Three protons and four neutrons in the 0f7/2 shell with a quadrupole force: bounds on the lowest I = 1/2, T = 1/2 level

Three protons and four neutrons occupy one j = 7/2 orbit, a finite basis of 16 states. In MeV,
H = −n₀ − 0.81 n₁ − 0.47 n₂ − 0.05 n₃ + 0.33 n₄ + 0.52 n₅ + 0.33 n₆ − 0.47 n₇,
where n_J counts the pairs of angular momentum J = 0, …, 7 (isospin 1 for even J, 0 for odd). The pair energies are those of a pure quadrupole–quadrupole attraction, rounded. Bound E, the lowest of the seven levels with total spin I = 1/2 and isospin T = 1/2.

Bounds are rounded outwards (lower ones down, upper ones up), and the certificate's collected terms down. Gaps and percentages come from the printed numbers.

⟨H⟩ depends only on the mean n_J ≥ 0, so minimizing it under any conditions that every state obeys bounds E from below. There are 7·6/2 = 21 pairs, so E ≥ 21·(−1) = −21. Written as a sum over pairs, T² fixes Y = n₀ + n₂ + n₄ + n₆ at T(T + 1)/2 + 3·7·5/8 = 27/2. Likewise I² fixes X = 2 n₁ + 6 n₂ + 12 n₃ + 20 n₄ + 30 n₅ + 42 n₆ + 56 n₇ at I(I + 1) + 7·5·j(j + 1) = 3/4 + 2205/4 = 552. These sum rules give −12.85, at n₀ = 145/14, n₆ = 22/7 and n₇ = 15/2.

The square of the rank-k multipole operator (k = 2, …, 7) can't be negative. Recoupled into pairs, it is G_k = 7 + 2 Σ R_k(J) n_J ≥ 0, with R_k(J) = −8(−1)^J{7/2 7/2 J; 7/2 7/2 k} (a 6j symbol). The isovector one (k ≥ 1) is G′_k = 21 + 2 (Σ_(J even) − 3 Σ_(J odd)) R_k(J) n_J ≥ 0. The SO(5) quasi-spin Casimir gives n₀ = [(7 − v)(15 − v)/4 + t(t + 1) − 3/4]/8 at seniority v and reduced isospin t. State counting allows (v, t) = (3, 1/2), (5, 3/2), (5, 1/2) and (7, 1/2), with n₀ = 3/2, 1, 5/8 and 0, so n₀ ≤ 3/2.

Of these 14 inequalities the minimum violates seven. Each step imposes the violated one that raises the bound most. Only the closest runners-up are named, and bounds come from the unrounded minima.
1. G₇ = 7 − (12870 n₀ − 10010 n₁ + 6006 n₂ − 2730 n₃ + 910 n₄ − 210 n₅ + 30 n₆ − 2 n₇)/6435 is −13.7 there. Imposing G₇ ≥ 0 gives E ≥ −8.29, at n₀ ≈ 6.07, n₁ ≈ 3.33, n₆ ≈ 7.43 and n₇ ≈ 4.17. In its place, n₀ ≤ 3/2 would give −9.34, G′₁ (which was −33) would give −9.59 and G₃ (which was −14) would give −10.20.
2. G₃ = 7 − (462 n₀ + 286 n₁ + 22 n₂ − 186 n₃ − 202 n₄ + 6 n₅ + 238 n₆ − 98 n₇)/231 is −15 there. Imposing G₃ ≥ 0 gives E ≥ −7.63, at n₀ ≈ 1.04, n₁ ≈ 1.77, n₂ ≈ 8.21, n₆ ≈ 4.25 and n₇ ≈ 5.73. In its place, n₀ ≤ 3/2 would give −7.69, G′₇ (which was −6.7) would give −7.83 and G₅ (which was −7.2) would give −8.05.
3. G′₁ = 21 − (126 n₀ − 354 n₁ + 102 n₂ − 234 n₃ + 46 n₄ − 18 n₅ − 42 n₆ + 294 n₇)/63 is −8.3 there. Imposing G′₁ ≥ 0 gives E ≥ −6.75, at n₀ ≈ 0.137, n₁ ≈ 2.38, n₂ ≈ 8.36, n₆ ≈ 5.01 and n₇ ≈ 5.12.
4. G′₂ = 21 + (210 n₀ − 510 n₁ + 98 n₂ − 30 n₃ − 70 n₄ + 330 n₅ − 70 n₆ − 294 n₇)/105 is −0.159 there. Imposing G′₂ ≥ 0 gives E ≥ −6.74, at n₀ ≈ 0.164, n₁ ≈ 2.35, n₂ ≈ 8.32, n₃ ≈ 0.0326, n₆ ≈ 5.01 and n₇ ≈ 5.12. In its place, G₆ (which was −0.12) would give −6.74.
Now all 14 hold, and G₇ is no longer tight. For a certificate, subtract the conditions with rounded multipliers, collect terms, and give all 21 pairs the lowest coefficient:
H ≥ H − 0.2215 G₃ − 0.1365 G′₁ − 0.07462 G′₂ − 0.552 (Y − 27/2) − 0.02263 (X − 552)
≥ 13.9597 − 0.9853 n₀ − 0.9856 n₁ − 0.9854 n₂ − 0.9856 n₃ − 0.7189 n₄ − 0.4267 n₅ − 0.9856 n₆ − 0.9854 n₇
≥ 13.9597 − 21·0.9856 ≥ −6.74.
Leaving out one group at a time, the linear program falls to −7.63 without the G′_k and to −7.29 without the odd-rank G_k, and can spare seniority or the even-rank G_k.

Trial states in this sector bound E from above. The best I = 1/2, T = 1/2 vector in 313 determinants (80 ms), with n_J ≈ 0.80, 0.94, 4.43, 1.88, 3.27, 1.40, 5.00, 3.28, gives E ≤ −1.82. (A state of greatest G₂ does as well, to two decimals.) The best vector's excess of 4.92 MeV over −6.74 comes from the certificate's terms (multiplier times value in the unrounded state), led by 0.1365·10.6 for G′₁ (29%), 0.2215·4.40 for G₃ (20%), 0.2667·3.27 for n₄ (18%), 0.07462·11.3 for G′₂ (17%) and 0.5589·1.40 for n₅ (16%).

For O of the form a†a†a† (T1) or a†a†a (T2), the three-body terms of O†O + OO† ≥ 0 cancel, which leaves 37 matrix conditions on the n_J, of size ≤ 8. Step 4 violates 25, above all T2 at rank 9/2 and isospin 1/2. That one implies 96 n₀ − 2 n₁ − 26 n₂ + 128 n₃ + 4 n₄ + 79 n₅ + 7 n₆ − 33 n₇ ≥ 0, where step 4 has −335, and this cut alone gives −6.24. With all 37, a minimum (uncertified) has n_J ≈ 1.50, 1.32, 4.86, 1.27, 2.40, 0.66, 4.74, 4.25.
conditions | E ≥ | gap | time
sum rules | −12.85 | 387% | <1 ms
linear program | −6.74 | 173% | 2 ms
+ T1 | −4.76 | 103% | 30 ms
+ T2 | −4.23 | 85% | 70 ms
Gaps to the upper bound are shares of the 2.85 MeV of binding below 1.03, the mean energy of all T = 1/2 states. So −4.23 ≤ E ≤ −1.82 MeV, with the lower bound from the T2 row, whose own certificate isn't printed.

Nearby spins have these numbers of levels, two lower bounds and upper bound.
I | levels | linear program | + T1, T2 | E ≤
1/2 | 7 | −6.74 | −4.23 | −1.82
3/2 | 11 | −6.67 | −4.21 | −2.48
5/2 | 16 | −6.56 | −4.12 | −3.31
7/2 | 20 | −6.40 | −3.96 | −3.14
9/2 | 20 | −6.20 | −3.73 | −2.57
11/2 | 21 | −5.95 | −3.45 | −2.57
13/2 | 20 | −5.65 | −3.12 | −1.97
15/2 | 17 | −5.31 | −2.74 | −1.97
The lowest T = 1/2 level lies at or below −3.31. Run on all 16 possible spins, listed or not, the linear program leaves I ≤ 23/2 for it, the least bound among the rest being −2.79 at I = 25/2. Adding T1 and T2 leaves I ≤ 11/2, the least bound among the rest being −3.12 at I = 13/2.